LiB⁷⁺ at a bond length of 0.2: from a local energy fitted at a few configurations to a proof

An electron moves around two fixed nuclei on the z axis: A, of charge 5, at z = −0.1, and B, of charge 3, at z = 0.1. The boron nucleus is A, not B. The electron's distances are a from A and b from B. E is the ground-state energy. In atomic units, without the constant Coulomb energy between A and B,
  H = −∇²/2 + V, with V = −5/a − 3/b.
A large variational calculation gives E ≈ −25.3246 (computed), and the continuum starts at 0. The task is to prove a lower bound without a basis set.

Use the prolate spheroidal coordinates λ = 5(a + b) and μ = 5(a − b), and let p = λ² − μ², so that λ ≥ 1, −1 ≤ μ ≤ 1 and V = 20μ/p − 80λ/p. The lowest state is unique and has no nodes, so it is a function of λ and μ. With Δ = ∇²,
  |∇λ|² = 100(λ² − 1)/p, |∇μ|² = 100(1 − μ²)/p, ∇λ·∇μ = 0, Δλ = 200λ/p, Δμ = −200μ/p.

The local energy of φ = exp(−S) is
  W = Hφ/φ = V + ΔS/2 − |∇S|²/2.
For any state ψ of this form, integration by parts gives ⟨ψ|H − W|ψ⟩ = ∫|∇ψ − ψ∇φ/φ|²/2 ≥ 0, so E ≥ inf W (Barta's inequality). Here S must be finite inside the region. It may have cusps, but no kink across a surface, which would add a delta function to W. It is easy to choose the coefficients that maximize the lowest W on a sample of configurations, but that proves nothing, since the optimum tends to push W down wherever it is not sampled. So minimize W numerically to find a counterexample, a simple configuration where W is lower, add it to the sample, and optimize again. The coefficients are rounded one at a time, optimizing the rest again. Rounding can lower W a little. The final bound is a round number just below inf W, and its gap to E comes from the printed numbers. Where W can diverge, the constraint is that its leading coefficient is not negative. Limits are for ε → 0⁺.

Take S = αλ + βμ + γ ln(4 − μ) + δ ln(1 + λ) + η ln(2 − μ), for which
  W = 20(5α − 4)λ/p + 20(1 − 5β)μ/p + 100δλ/(p(1 + λ)) − 50δ(λ² − 1)/(p(1 + λ)²) + 100ημ/(p(2 − μ)) − 50η(1 − μ²)/(p(2 − μ)²) + 100γμ/(p(4 − μ)) − 50γ(1 − μ²)/(p(4 − μ)²) − 50(α + δ/(1 + λ))²(λ² − 1)/p − 50(1 − μ²)(β − η/(2 − μ) − γ/(4 − μ))²/p.
The last three terms of S were picked by scanning about 30 simple ones, with constants sized from the variational wave function. That scan already optimized S over all configurations, and proved E ≥ −25.381 with
  S = 0.7124λ + 0.9976μ + 3.716 ln(4 − μ) − 0.126 ln(1 + λ) − 0.29 ln(2 − μ).
Here the coefficients are found again from a sample, and the known optimum's gap to E sets how finely to round, and when to stop.

Begin with a sample of typical configurations, drawn at random from the variational wave function and moved to the nearest points of a coarse grid:
  λ = 3, μ = −0.5 (0.25 from A): W ≈ −28.5714 + 34.2857α + 5.71429β − 1.48148γ + 5.71429δ − 2.97143η − (6.76123α + 1.69031δ)² − (2.0702β − 0.460044γ − 0.828079η)²
  λ = 3, μ = 0 (in the midplane): W ≈ −26.667 + 33.333α − 0.34722γ + 5.5556δ − 1.3889η − (6.6667α + 1.6667δ)² − (2.357β − 0.58926γ − 1.1785η)²
  λ = 1.4, μ = −0.5 (0.090 from A): W ≈ −71.345 + 81.8713α + 29.2398β − 7.58068γ + 29.2398δ − 15.2047η − (5.29813α + 2.20755δ)² − (4.68293β − 1.04065γ − 1.87317η)²
  λ = 2, μ = 0 (in the midplane): W ≈ −40 + 50α − 0.78125γ + 12.5δ − 3.125η − (6.1237α + 2.0412δ)² − (3.5355β − 0.88388γ − 1.7678η)²
  λ = 2, μ = 0.5 (0.15 from B): W ≈ −40 + 53.333α − 13.333β + 2.9932γ + 13.333δ + 4.4444η − (6.3246α + 2.1082δ)² − (3.1623β − 0.90351γ − 2.1082η)²
  λ = 2, μ = −0.5 (0.15 from A): W = −40α² − 80αδ/3 − 10β² + 40βγ/9 + 8βη − 40γ²/81 − 16γη/9 − 40δ²/9 − 8η²/5 + 160α/3 + 40β/3 − 280γ/81 + 40δ/3 − 104η/15 − 136/3
  λ = 2, μ = −1 (on the axis, 0.10 from A): W = −50α² − 100αδ/3 − 50δ²/9 + 200α/3 + 100β/3 − 20γ/3 + 50δ/3 − 100η/9 − 60
  λ = 3, μ = 0.5 (0.25 from B): W ≈ −26.286 + 34.286α − 5.7143β + 1.2828γ + 5.7143δ + 1.9048η − (6.7612α + 1.6903δ)² − (2.0702β − 0.59148γ − 1.3801η)²
The last two were added one at a time, because the fits to smaller samples lost too much in rounding.

Round 1. The best coefficients for the sample are about η = 0.003, δ = −3.1, γ = −9.8, β = −1.965 and α = 1.5358, and the lowest W in it is then −22.116. That is above the computed E, so W must be lower somewhere else.
A counterexample is λ = 1 + ε, μ = 1 (at B), where
  εW → 50α − 50β + 50γ/3 + 25δ + 50η − 30.
With these coefficients that is −96, so W → −∞. Add it to the sample.

Round 2. The best coefficients for the sample are about η = 9.9, δ = −3.686, γ = −44.52, β = −5.6987 and α = 1.6849, and the lowest W in it is then −22.672. That is above the computed E, so W must be lower somewhere else.
A counterexample is λ = 1, μ = ε − 1 (at A), where
  εW → 50α + 50β − 10γ + 25δ − 50η/3 − 50.
With these coefficients that is −63, so W → −∞. Add it to the sample.

Round 3. The best coefficients for the sample are about η = 0.4, δ = −0.646, γ = 1.991, β = 0.9976 and α = 0.85695, and the lowest W in it is then −25.203. That is above the computed E, so W must be lower somewhere else.
A counterexample is λ = 1, μ = 0.997 (between A and B, 0.00030 from B), where
  W ≈ −10025.04 + 16691.7α − 16641.63β + 5536.124γ + 8345.852δ + 16542.15η − (7.071068β − 2.354668γ − 7.049918η)².
With these coefficients that is −75.1. Add it to the sample.

Round 4. The best coefficients for the sample are about η = 0.4, δ = −0.64, γ = 1.992, β = 0.99636 and α = 0.85538, and the lowest W in it is then −25.208. That is above the computed E, so W must be lower somewhere else.
A counterexample is λ = 1, μ = 0.95 (between A and B, 0.0050 from B), where
  W ≈ −625.64 + 1025.6α − 974.36β + 314.09γ + 512.82δ + 882.61η − (7.0711β − 2.3184γ − 6.7344η)².
With these coefficients that is −68.7. Add it to the sample.

Round 5. The best coefficients for the sample are about η = 0.29, δ = −0.48, γ = 2.273, β = 0.9802 and α = 0.8111, and the lowest W in it is then −25.267. That is above the computed E, so W must be lower somewhere else.
A counterexample is λ = 1, μ = 0.5 (between A and B, 0.050 from B), where
  W ≈ −93.33 + 133.3α − 66.67β + 14.97γ + 66.67δ + 22.22η − (7.071β − 2.02γ − 4.714η)².
With these coefficients that is −43.0. Add it to the sample.

Round 6. The best coefficients for the sample are about η = −0.28, δ = −0.135, γ = 3.69, β = 0.9973 and α = 0.7149, and the lowest W in it is then −25.356.
A counterexample is λ = 1, μ = 0 (between A and B, in the midplane), where
  W ≈ −80 + 100α − 3.125γ + 50δ − 12.5η − (7.0711β − 1.7678γ − 3.5355η)².
With these coefficients that is −25.598. Add it to the sample.

Round 7. The best coefficients for the sample are about η = −0.254, δ = −0.1287, γ = 3.54, β = 0.9746 and α = 0.71312, and the lowest W in it is then −25.356.
A counterexample is λ = 1, μ = 0.3 (between A and B, 0.070 from B), where
  W ≈ −81.3187 + 109.89α − 32.967β + 5.25771γ + 54.9451δ + 2.09133η − (7.07107β − 1.9111γ − 4.15945η)².
With these coefficients that is −25.473. Add it to the sample.

Round 8. The best coefficients for the sample are about η = −0.277, δ = −0.1285, γ = 3.651, β = 0.98894 and α = 0.7132, and the lowest W in it is then −25.362.
A counterexample is λ = 1/ε + 1, μ = 0 (far away, in the midplane), where
  W → −50α².
With these coefficients that is −25.433. Add it to the sample.

Round 9. The best coefficients for the sample are about η = −0.26, δ = −0.1255, γ = 3.564, β = 0.9775 and α = 0.7123, and the lowest W in it is then −25.369.
A counterexample is λ = 1.2, μ = 1 (on the axis, 0.020 from B), where
  W ≈ −172.727 + 272.727α − 227.273β + 75.7576γ + 113.636δ + 227.273η − (7.07107α + 3.21412δ)².
With these coefficients that is −25.443. Add it to the sample.

Round 10. The best coefficients for the sample are about η = −0.27, δ = −0.1264, γ = 3.618, β = 0.9848 and α = 0.71232, and the lowest W in it is then −25.370.
A counterexample is λ = 1.3, μ = 0.2 (0.11 from B), where
  W ≈ −60.6061 + 78.7879α − 12.1212β + 1.17519γ + 30.303δ − 2.24467η − (4.57265α + 1.98811δ)² − (5.3936β − 1.41937γ − 2.99644η)².
With these coefficients that is −25.400. Add it to the sample.

Round 11. The best coefficients for the sample are about η = −0.27, δ = −0.125, γ = 3.614, β = 0.9841 and α = 0.71236, and the lowest W in it is then −25.374.
A counterexample is λ = 1.5, μ = 1 (on the axis, 0.050 from B), where
  W = −50α² − 40αδ − 8δ² + 120α − 80β + 80γ/3 + 40δ + 80η − 80.
With these coefficients that is −25.408. Add it to the sample.

Round 12. The best coefficients for the sample are about η = −0.29, δ = −0.1265, γ = 3.717, β = 0.9978 and α = 0.7124, and the lowest W in it is then −25.376.
A counterexample is λ = 1.3, μ = −1 (on the axis, 0.030 from A), where
  W ≈ −179.7101 + 188.4058α + 144.9275β − 28.98551γ + 72.46377δ − 48.30918η − (7.071068α + 3.074377δ)².
With these coefficients that is −25.386. Add it to the sample.

Round 13. The best coefficients for the sample are about η = −0.28, δ = −0.1258, γ = 3.667, β = 0.9912 and α = 0.7124, and the lowest W in it is then −25.376.
A counterexample is λ = 1.66, μ = 0.15 (0.15 from B), where
  W ≈ −47.492 + 60.737α − 5.4883β + 0.21907γ + 18.294δ − 2.2584η − (5.6672α + 2.1305δ)² − (4.2288β − 1.0984γ − 2.2858η)².
With these coefficients that is −25.382. Add it to the sample.

Round 14. The best coefficients for the sample are about η = −0.295, δ = −0.1262, γ = 3.741, β = 1.0009 and α = 0.71243, and the lowest W in it is then −25.378.
No configuration is much lower now. With S = 0.71243λ + 1.0009μ + 3.741 ln(4 − μ) − 0.1262 ln(1 + λ) − 0.295 ln(2 − μ), the inequality W ≥ −25.384, with its denominators cleared, was verified rigorously for all configurations by Bernstein subdivision. That proves E ≥ −25.384, which leaves a gap of 0.059 to the computed E. This bound is worse than the −25.381 that the scan had already proved. Without rounding, the lowest W in the sample could reach −25.377 (computed). So no coefficients can give more than about that, and the rest of the gap needs more terms.